Weighted clusters for the spin-1/2 XY model on a modulated simple cubic lattice, J = (1, 0.6), Δ = 0

Spins 1/2 sit on an infinite simple cubic lattice with a periodic pattern of couplings. Its 3D cell has four sites (A1, A2, B, C), and B(0,1,0) is B shifted by (0,1,0) cells. Each cell's twelve bonds form two symmetry classes:
class 1, J₁ = 1: A1–B, A1–B(0,1,0), A1–B(−1,1,0), A2–B, A2–B(−1,0,0), A2–B(−1,1,0) (making sheets)
class 2, J₂ = 0.6: A1–C, A1–C(1,0,0), A1–C(0,1,0), A2–C(0,0,1), A2–C(−1,0,1), A2–C(0,−1,1) (making sheets)
H = Σ J (SˣᵢSˣⱼ + SʸᵢSʸⱼ + Δ SᶻᵢSᶻⱼ) counts each bond once, with Δ = 0 and ħ = 1. Bound the ground-state energy per site, e.

Bounds are rounded outwards (lower ones down, upper ones up). Unless stated otherwise, gaps and percentages come from the printed numbers.

Let t₁, t₂ be the means of ⟨SˣSˣ + SʸSʸ⟩ over each class and z₁, z₂ those of ⟨SᶻSᶻ⟩ over each class. Then e = 1.5 t₁ + 0.9 t₂. One bond splits by its total Sᶻ, with levels −0.5, 0.5, 0 in class 1; −0.3, 0.3, 0 in class 2. Term by term, e ≥ −(3/2) × 0.5 − (3/2) × 0.3 = −1.2000.

Any state bounds e from above. These repeat a unit along the given cell vectors, perhaps with commuting or disjoint gates on top, so that interval arithmetic can evaluate them on the infinite lattice.
optimized unit | repeated by | e ≤
four unentangled spins | (1,0,0) (0,1,0) (0,0,1) | −0.6 + 10⁻⁶
four spins with 12 commuting gates exp(−iθSᶻSᶻ), one a bond, in local axes | (1,0,0) (0,1,0) (0,0,1) | −0.6298
one 16-site cluster | (2,−2,0) (1,0,−1) (0,2,0) | −0.6189
one 16-site cluster joined by four 4-site gates | (1,−1,1) (1,−1,−1) (0,2,0) | −0.6286

For Anderson's cluster bound, spread one cell's total couplings, 6 for t₁, 3.6 for t₂, 0 for z₁ and 0 for z₂, over the matching terms in a cluster, to make an operator W. Averaged over its symmetry copies, ⟨W⟩ = 4e in the ground state, so e ≥ λ/4 for its lowest eigenvalue λ. The weights can be tuned, and other terms added with weights that cancel over equivalent places, since neither changes that average. These are six of 50 clusters tried with tuned weights, each the best trade-off of bound and simplicity in its size range, except V, picked as a weaker contrast:
I, A1 with four of its six neighbours: A1, B(0,1,0), B(−1,1,0), C, C(1,0,0)
II, A1 with its six neighbours: A1, B, B(0,1,0), B(−1,1,0), C, C(1,0,0), C(0,1,0)
III, a class-1 bond with seven of its ten neighbours: A1, B, C(0,1,0), A2, A2(1,0,0), B(0,1,0), B(−1,1,0), C, C(1,0,0)
IV, a class-1 bond with nine of its ten neighbours and one further site: A1, B, C(0,1,0), A1(0,−1,0), A1(1,−1,0), C, C(1,0,0), A2, A2(1,0,0), B(0,1,0), B(−1,1,0), A2(1,0,−1)
V, a class-2 hexagon with six of its 20 neighbours: A1, C, A1(−1,0,0), C(−1,1,0), A1(−1,1,0), C(0,1,0), B, B(−1,0,0), B(0,1,0), B(−2,1,0), B(−1,2,0), B(−2,2,0)
VI, a class-1 bond with nine of its ten neighbours and three further sites: A1, B, C(0,1,0), A1(0,−1,0), A1(1,−1,0), C, C(1,0,0), A2, A2(1,0,0), B(0,1,0), B(−1,1,0), A2(1,0,−1), C(1,−1,0), A2(0,1,0)

The table has certified lower bounds on e, with the number of free weights in brackets. The gap is from a row's best bound to the best trial state's energy, relative to that energy's magnitude, 0.6298.
cluster | sites | bonds by class | equal weights | tuned weights | added pair terms | added four-site terms | gap | seconds
I | 5 | 2+2 | −0.7425 | none free | none free | none free | 18% | <0.1
II | 7 | 3+3 | −0.6972 | none free | none free | none free | 11% | 0.1
III | 9 | 7+3 | −0.7109 | −0.6842 (8) | −0.6837 (20) | not run | 8.6% | 0.8
IV | 12 | 9+7 | −0.7040 | −0.6708 (14) | −0.6691 (38) | not run | 6.2% | 4
V | 12 | 6+6 | −0.7282 | none free | −0.7128 (2) | not run | 13% | 0.8
VI | 14 | 11+10 | −0.6928 | −0.6684 (20) | −0.6634 (62) | not run | 5.3% | 53
On VI, tuned weights close 39% of the gap from −0.6928 and added pair terms 7.9%. The 9 sites of III beat the 12 of V by 0.0291.

Number the sites of IV from 1 to 12. Each row's terms share its weight evenly.
for | terms | equal weight | mean in a ground state of that W | tuned weight
t₁ | 1–2 | 2/3 | −0.261 | 4.15
t₁ | 1–10, 1–11 | 4/3 | −0.263 | 0.95
t₁ | 2–4, 2–5 | 4/3 | −0.286 | 0.46
t₁ | 2–8, 2–9 | 4/3 | −0.263 | 0.8
t₁ | 8–11, 9–10 | 4/3 | −0.372 | −0.36
t₂ | 1–3 | 18/35 | −0.299 | 0.6
t₂ | 1–6, 1–7 | 36/35 | −0.252 | 2.92
t₂ | 4–6, 5–7 | 36/35 | −0.317 | −0.17
t₂ | 6–12, 7–12 | 36/35 | −0.316 | 0.25
z₁ | 1–2 | 0 | −0.031 | −2.96
z₁ | 1–10, 1–11 | 0 | −0.043 | 1.09
z₁ | 2–4, 2–5 | 0 | −0.053 | 0.89
z₁ | 2–8, 2–9 | 0 | −0.044 | 0.55
z₁ | 8–11, 9–10 | 0 | −0.127 | 0.43
z₂ | 1–3 | 0 | −0.054 | 0.38
z₂ | 1–6, 1–7 | 0 | −0.030 | −0.94
z₂ | 4–6, 5–7 | 0 | −0.080 | 0.47
z₂ | 6–12, 7–12 | 0 | −0.082 | 0.09
Equal weights let t₁ be −0.372 on 8–11 but −0.261 on the equivalent 1–2. Tuning gives these two terms the weights −0.18 and 4.2, and both means become −0.279 in a mixture of the tuned W's lowest states. For total Sᶻ = 0, 1, 2, 3, 4, W's lowest levels are −2.6831, −2.6834, −2.6413, −2.5220, −2.2303, and no other sector goes below the least of them. With these rounded weights, interval Cholesky factorization proves W ≥ −2.6835, so e ≥ −0.6709. The table's −0.6708 comes from a separate certificate, with the weights tuned to seven decimals.

That optimum still tells apart operators that the lattice makes equivalent. Added terms equalize the sets (a) and (b) in turn, each the best of up to four tried, using three of the 24 further free weights.
set | added terms | mean just before its turn | weight
(a) | SˣSˣ + SʸSʸ on 1–12 | 0.241 | −0.245
(a) | SˣSˣ + SʸSʸ on 4–12, 5–12 | 0.273 | 0.245
(b) | SˣSˣ + SʸSʸ on 1–4, 1–5 | 0.252 | −0.081
(b) | SˣSˣ + SʸSʸ on 4–5 | 0.264 | 0.029
(b) | SˣSˣ + SʸSʸ on 8–9 | 0.275 | 0.052
The 18 earlier weights are now 4.044, 1.286, 0.011, 1.149, −0.49, 0.729, 2.074, 0.691, 0.106, −2.837, 0.865, 1.227, 0.116, 0.629, 0.352, 0.153, −0.569, 0.064. With this rounding, W ≥ −2.6788, so e ≥ −0.6697, a gain of 0.0012. With unrounded weights, the two steps bring 83% and 17% of the gain. The table's −0.6691 comes from a separate certificate, with all 38 free weights tuned to seven decimals.

The best lower bound is the table's entry for VI with added pair terms, whose certificate isn't printed. So −0.6634 ≤ e ≤ −0.6298, which is 0.0298 to 0.0634 below the unentangled state's −0.6. Quantum Monte Carlo on 1024 sites at temperature 1/40 gives an uncertified −0.6340 ± 0.0002, 88% of the way from the lower bound to the upper.
uncertified mean | optimum of cluster VI | best trial state | difference × coefficient in e
t₁ | −0.2766 | −0.2642 | 0.0186
t₂ | −0.2761 | −0.2594 | 0.0150
z₁ | −0.0352 | −0.0268 | 0.0000
z₂ | −0.0331 | −0.0196 | 0.0000
The last column adds up to 0.0336, which is cluster VI's gap.

Retuning cluster IV, without added terms, at other values of Δ gives these bounds, beside its uncertified means:
Δ | e ≥ | t₁ | t₂ | z₁ | z₂
−0.6 | −0.6244 | −0.28 | −0.28 | −0.03 | −0.03
−0.4 | −0.6384 | −0.28 | −0.28 | −0.03 | −0.03
−0.2 | −0.6539 | −0.28 | −0.28 | −0.03 | −0.03
0.2 | −0.6895 | −0.28 | −0.28 | −0.04 | −0.04
0.4 | −0.7103 | −0.28 | −0.28 | −0.05 | −0.04
0.8 | −0.7634 | −0.26 | −0.26 | −0.07 | −0.06
Used as a trial state at another Δ, the original ground state has energy e + (1.5 z₁ + 0.9 z₂)(Δ), which can't be below that row's bound. Since e ≤ −0.6298, Δ = 0.8 gives 1.5 z₁ + 0.9 z₂ ≥ (−0.7634 + 0.6298)/0.8 ≥ −0.167 and Δ = −0.6 gives 1.5 z₁ + 0.9 z₂ ≤ (−0.6244 + 0.6298)/(−0.6) ≤ −0.009.